Effective mass along ∇x from the ground state's density, in a tetragonal lattice with space group P4/nmm

In the infinite continuum, H = −∇² + (∇²√ρ)/√ρ has ground state √ρ, where

ρ = 1 − 0.2 C₁ − 0.25 C₂
C₁ = cos z
C₂ = sin x sin 2z + sin y sin 2z

The coordinates are the phases of the reciprocal basis vectors, in which ∇² = ∂x² + ∂y² + 0.25∂z². For small k along ∇x the lowest band is φ|k|². Bound φ = m/m*, which is also a mean-field condensate's superfluid fraction at this density.

Bounds are rounded outwards (lower ones down, upper ones up). Percentages come from the printed numbers.

For periodic u, the state √ρ exp(iκ(x + u)) has energy κ²J, where J = ⟨ρ|∇(x + u)|²⟩ is a mean over the cell. The best u is exact to order κ², so φ = min J. Subdividing the cell proves 0.35 ≤ ρ ≤ 1.65, so φ ≥ 0.35. By Cauchy–Schwarz, any conserved current also gives a lower bound. A uniform one gives φ ≥ 1/⟨1/ρ⟩ ≥ 0.94, and straight streamlines (Leggett) the mean of each line's harmonic mean, φ ≥ 0.98. At fixed x, ρ averages to 1, so no u(x) improves on φ ≤ 1.

Any u has a residual r = ∇·ρ∇(x + u), and correcting it would lower J by exactly ⟨r (−∇·ρ∇)⁻¹ r⟩. Replacing ρ there by its extremes puts the minimum between J − R/0.35 and J − R/1.65, where R = ⟨r (−∇²)⁻¹ r⟩. These seven waves are needed, with −∇²f = tf:

wave | t | mean square
f₁ = cos x sin 2z | 2 | 1/4
f₂ = cos x sin z | 1.25 | 1/4
f₃ = cos x sin y | 2 | 1/4
f₄ = cos x sin 3z | 3.25 | 1/4
f₅ = sin 2x | 4 | 1/2
f₆ = cos x sin y cos 4z | 6 | 1/8
f₇ = sin 2x cos 4z | 8 | 1/4

∇x·∇C₁ = 0 and ∇x·∇C₂ = f₁. So u = 0 has r = −0.25 f₁ and R = 0.25²×(1/4)/2 ≈ 0.007813, giving 0.9776 ≤ φ ≤ 0.9953, which gains nothing from below. Next vary u in f₁.

−∇·(C₁∇f₁) = (3/4) f₂ + (5/4) f₄
−∇·(C₂∇f₁) = (1/2) f₃ + (1/2) f₅ − (3/2) f₆ − f₇

With coefficient c₁, J = 1 + 0.125 c₁ + 0.5 c₁². Near its minimum, u = −0.12 f₁ has J ≈ 0.992200 and
r = −0.01 f₁ − 0.018 f₂ − 0.015 f₃ − 0.03 f₄ − 0.015 f₅ + 0.045 f₆ + 0.03 f₇.
Then R ≈ 0.0002731 (its largest parts being 25% from f₄, 24% from f₂ and 15% from f₆), so 0.99141 ≤ φ ≤ 0.99204. The best u has the symmetry of ∇x·∇ρ, and all such waves up to a cutoff give:

symmetrized waves in u | J ≤ | φ ≥ | φ ≤ | width/(1 − φ) | time
3 with t ≤ 2 | 0.99209 | 0.99154 | 0.99198 | 5.4% | 1 ms
7 with t ≤ 4 | 0.99198 | 0.99172 | 0.99193 | 2.6% | 0.9 ms
16 with t ≤ 6 | 0.991916 | 0.991806 | 0.991893 | 1.1% | 1 ms
36 with t ≤ 10.25 | 0.9918742 | 0.9918688 | 0.9918731 | 0.053% | 3 ms
80 with t ≤ 18 | 0.99187192 | 0.99187159 | 0.99187186 | 0.0033% | 2 ms
177 with t ≤ 30.25 | 0.99187178 | 0.99187176 | 0.99187178 | 0.00025% | 12 ms

So 1.00819482 ≤ m*/m ≤ 1.00819485. Second order in ρ − 1 gives 1 − 0.007813, which is provably too high, by about 3.9% of 1 − φ. Along ∇z, φ lies in [0.96247, 0.96248], so that direction is heavier.

Changing the modulation gives:

ρ | second order | certified φ
1 − 0.1 C₁ − 0.125 C₂ | 0.99805 | [0.99802, 0.99803]
1 − 0.25 C₂ | 0.99219 | [0.99204, 0.99205]
1 − 0.2 C₁ | 1 | 1